Weighted Anderson clusters for a spin-(2, ½, 2, ½) Heisenberg strip with four sites and two triangles per cell

Each cell n ∈ ℤ has spins aₙ, bₙ, cₙ and dₙ of lengths 2, ½, 2 and ½ (ħ = 1), and

H = Σₙ [aₙ·bₙ + aₙ·dₙ + bₙ·cₙ + cₙ·dₙ + aₙ·cₙ + cₙ·aₙ₊₁].

Bound the ground-state energy per cell, e, by sharing each coupling among its copies in a finite cluster, equally and then optimally.

Gaps come from the printed, rounded bounds. A tiny safety margin can put a bound just below a level that is a round number.

If the translates of K add up to H, then e is at least K's lowest level. All bounds are verified and rounded outwards. On the consecutive sites a₁, b₁, c₁, d₁, a₂, b₂ (written a₁…b₂), equal shares give

K = (1/2) (a₁·b₁ + a₂·b₂) + a₁·d₁ + b₁·c₁ + c₁·d₁ + a₁·c₁ + c₁·a₂.

The lowest sectors of K begin at −10.945 for total spin ½ (16 multiplets), −11.762 for 3/2 (29), −11.153 for 5/2 (33) and −10.070 for 7/2 (28). So e ≥ −11.762.

The lowest multiplet has ⟨a₁·b₁⟩ = 0.66 and ⟨a₂·b₂⟩ = −1.40. To first order, moving part of a positive coupling to a copy with a higher mean raises the level. Optimizing and rounding gives

K = a₁·b₁ + a₁·d₁ + b₁·c₁ + c₁·d₁ + a₁·c₁ + c₁·a₂.

The lowest sectors of K begin at −11.00000 for total spin ½, −11.00000 for 3/2, −11.00000 for 5/2 and −10 for 7/2. So e ≥ −11.00001. These shares leave b₂ out altogether.

Matrix-product states of bond dimension χ give e ≤ −9.780 (χ = 2), −10.099 (χ = 4), −10.349 (χ = 8), −10.429 (χ = 16), −10.459 (χ = 32) and −10.463 (χ = 48). For 8 of the 12 clusters tried, picked by their results, the table has the lower bound with equal shares, that level's total spin, and the bound with optimized shares. A gap is the distance to −10.463 as a fraction of |e| ≈ 10.463.

cluster | spins | states | equal shares | total spin | gap | optimized | gap | time
a₁…a₂ | 5 | 500 | −11 | degenerate | 5.1% | −11 | 5.1% | 0.02 s
d₁…a₃ | 6 | 1000 | −11 | degenerate | 5.1% | −11 | 5.1% | 0.01 s
b₁…d₂ | 7 | 2000 | −12.291 | 2 | 17% | −11.00001 | 5.1% | 0.06 s
d₁…b₃ | 7 | 2000 | −11.762 | degenerate | 12% | −11.00001 | 5.1% | 0.05 s
a₁…c₂ | 7 | 5000 | −11.279 | ½ | 7.8% | −11.000 | 5.1% | 0.1 s
c₁…a₃ | 7 | 5000 | −11.639 | ½ | 11% | −10.788 | 3.1% | 0.1 s
b₁…a₃ | 8 | 10000 | −12.602 | 0 | 20% | −10.788 | 3.1% | 0.2 s
b₁…b₃ | 9 | 20000 | −12.722 | ½ | 22% | −10.788 | 3.1% | 0.7 s

So −10.788 ≤ e ≤ −10.463. The lower bound comes from the row c₁…a₃, by a separate certificate that is not printed. The cluster b₁…d₂, which cuts a₁·b₁, a₁·d₁, a₁·c₁ on the left and c₂·a₃ on the right, leaves an optimized gap of 0.53701, which is 1.7 times the 0.325 of c₁…a₃, which cuts a₁·d₁, b₁·c₁, a₁·c₁ on the left and a₃·b₃, a₃·d₃, a₃·c₃ on the right.

On b₁…a₃, the rounded shares below, listed from left to right, prove e ≥ −10.789. This cluster's −10.788 in the table above uses the shares before rounding. At the optimum, some state of the lowest level gives all copies of a term one mean. The means are uncertified.

term | copies' means at equal shares | new shares | common mean at the optimum | trial state
aₙ·bₙ | −1.35 | 1 | −0.513 | −0.512
aₙ·dₙ | −1.35 | 1 | −0.513 | −0.504
bₙ·cₙ | −1.44, 0.95 | 0, 1 | −0.512 | −0.503
cₙ·dₙ | −1.44, 0.95 | 0, 1 | −0.512 | −0.511
aₙ·cₙ | −4.67 | 1 | −3.972 | −3.736
cₙ·aₙ₊₁ | −4.27, −5.22 | 0.5, 0.5 | −4.767 | −4.696

With coupling J on cₙ·aₙ₊₁, the cluster a₁…b₂ has these rounded best shares. The upper bounds use χ ≤ 16.

J | equal-share bound | shares of aₙ·bₙ | e ≥ | e ≤
0.25 | −8.398 | 1, 0 | −7.575 | −7.358
0.5 | −9.411 | 1, 0 | −8.611 | −8.232
1.5 | −14.295 | 0.9, 0.1 | −13.686 | −12.862
2 | −16.922 | 0.8, 0.2 | −16.424 | −15.411